The mixture A₄BC in a one-dimensional trap, with contact forces

Four bosons A of mass 4, one particle B of mass 6 and one particle C of mass 1 move in ℝ, each with p²/2m + ½mx² (ħ = ω = 1). A pair at distance r has V = 2δ(r) for AA, V = 4δ(r) for AB, V = 2δ(r) for AC and V = 4δ(r) for BC. E is the ground-state energy.

Bounds, including those on the pairs' levels, are rounded outwards (lower ones down, upper ones up). The gap and its percentage come from the printed numbers.

The total mass is 16 + 6 + 1 = 23. Post's identity makes H − 1/2 a sum of pair terms ½wp² + ½kr² + V, with k = mm′/23 and w = (m + m′)²/(23mm′). For gδ(r) the lowest level is η√(wk), where 2Γ(¾ − η/2)/Γ(¼ − η/2) = −γ and γ = g/(w³k)^¼.
pair | number | k | w | √(wk) | γ | η | level ≥
AA | 6 | 16/23 | 4/23 | 0.34783 | 8.132 | 1.36882 | 0.4761
AB | 4 | 24/23 | 25/138 | 0.4348 | 14.25 | 1.4231 | 0.6187
AC | 4 | 4/23 | 25/92 | 0.21739 | 8.229 | 1.37026 | 0.2978
BC | 1 | 6/23 | 49/138 | 0.30435 | 12.168 | 1.41044 | 0.4292
So E ≥ 0.5 + 6 × 0.4761 + 4 × 0.6187 + 4 × 0.2978 + 0.4292 = 7.4518.

The internal kinetic energy of A₄ can be reshared, since any normalized mix of pᵢ − P/N, pⱼ − P′/N′ and two species' relative momentum is conjugate to r, with P and P′ their total momenta. A share s from N bosons of total mass M gives like pairs w = 4s/M, and n unlike pairs √w = Σ√(s(N − 1)²/Mn) + √((M + M′)²/23MM′n). A gives 0.663 (was 16/23) to AA, 0.296 (was 6/23) to AB and 0.041 (was 1/23) to AC (30 ms to optimize).
pair | w, rounded down | √(wk) | γ | η | level ≥
AA | 0.663 × 1/4 ≥ 0.16575 | 0.33956 | 8.430 | 1.37316 | 0.4662
AB | [√(0.296 × 9/64) + √(121/2208)]² ≥ 0.19194 | 0.44753 | 13.648 | 1.41981 | 0.6354
AC | [√(0.041 × 9/64) + √(289/1472)]² ≥ 0.26938 | 0.21645 | 8.283 | 1.37105 | 0.2967
BC | 49/138 ≥ 0.35507 | 0.30435 | 12.168 | 1.41044 | 0.4292
Now E ≥ 0.5 + 6 × 0.4662 + 4 × 0.6354 + 4 × 0.2967 + 0.4292 = 7.4548.

From above take exp(−½Σar²), with a = 0.17 for AA, 0.13 for AB, 0.049 for AC and 0.0081 for BC. A pair has ⟨r²⟩ = (1/2)R and ⟨δ⟩ = 1/√(πR), where R is its resistance in a network of conductances a. Modes within A have stiffness 4 × 0.17 + 1 × 0.13 + 1 × 0.049 = 0.859. Energies are rounded up.
pair | R | (1/4)a(1/m + 1/m′) | (1/4)kR | ⟨V⟩ | all such pairs
AA | 2/0.859 ≈ 2.3283 | 0.0213 | 0.4050 | 0.7395 | 6.9948
AB | (3/4)/0.859 + 1/0.5278 ≈ 2.768 | 0.0136 | 0.7221 | 1.3565 | 8.3688
AC | (3/4)/0.859 + 1/0.20398 ≈ 5.776 | 0.0154 | 0.2512 | 0.4696 | 2.9448
BC | 1/0.15045 ≈ 6.647 | 0.0024 | 0.4335 | 0.8754 | 1.3113
With the centre of mass, E ≤ 20.1197.

So 7.4548 ≤ E ≤ 20.1197. The gap 12.6649 is 101% of the trial state's Σ|⟨V⟩| = 12.6, and resharing gained little. Gaussians of the unrounded widths overshoot the reshared levels by totals of 4.1766 for AA, 5.8421 for AB, 1.7430 for AC and 0.8931 for BC, leaving 0.0101 for the trial state's extra kinetic energy and rounding.

Changing only AB gives:
V for AB | A's share to AB | Post | reshared | upper
−4δ(r) | 0.998 | −171.661 | −84.248 | −5.926
2δ(r) | 0.251 | 7.327 | 7.328 | 17.078
8δ(r) | 0.322 | 7.517 | 7.527 | 24.983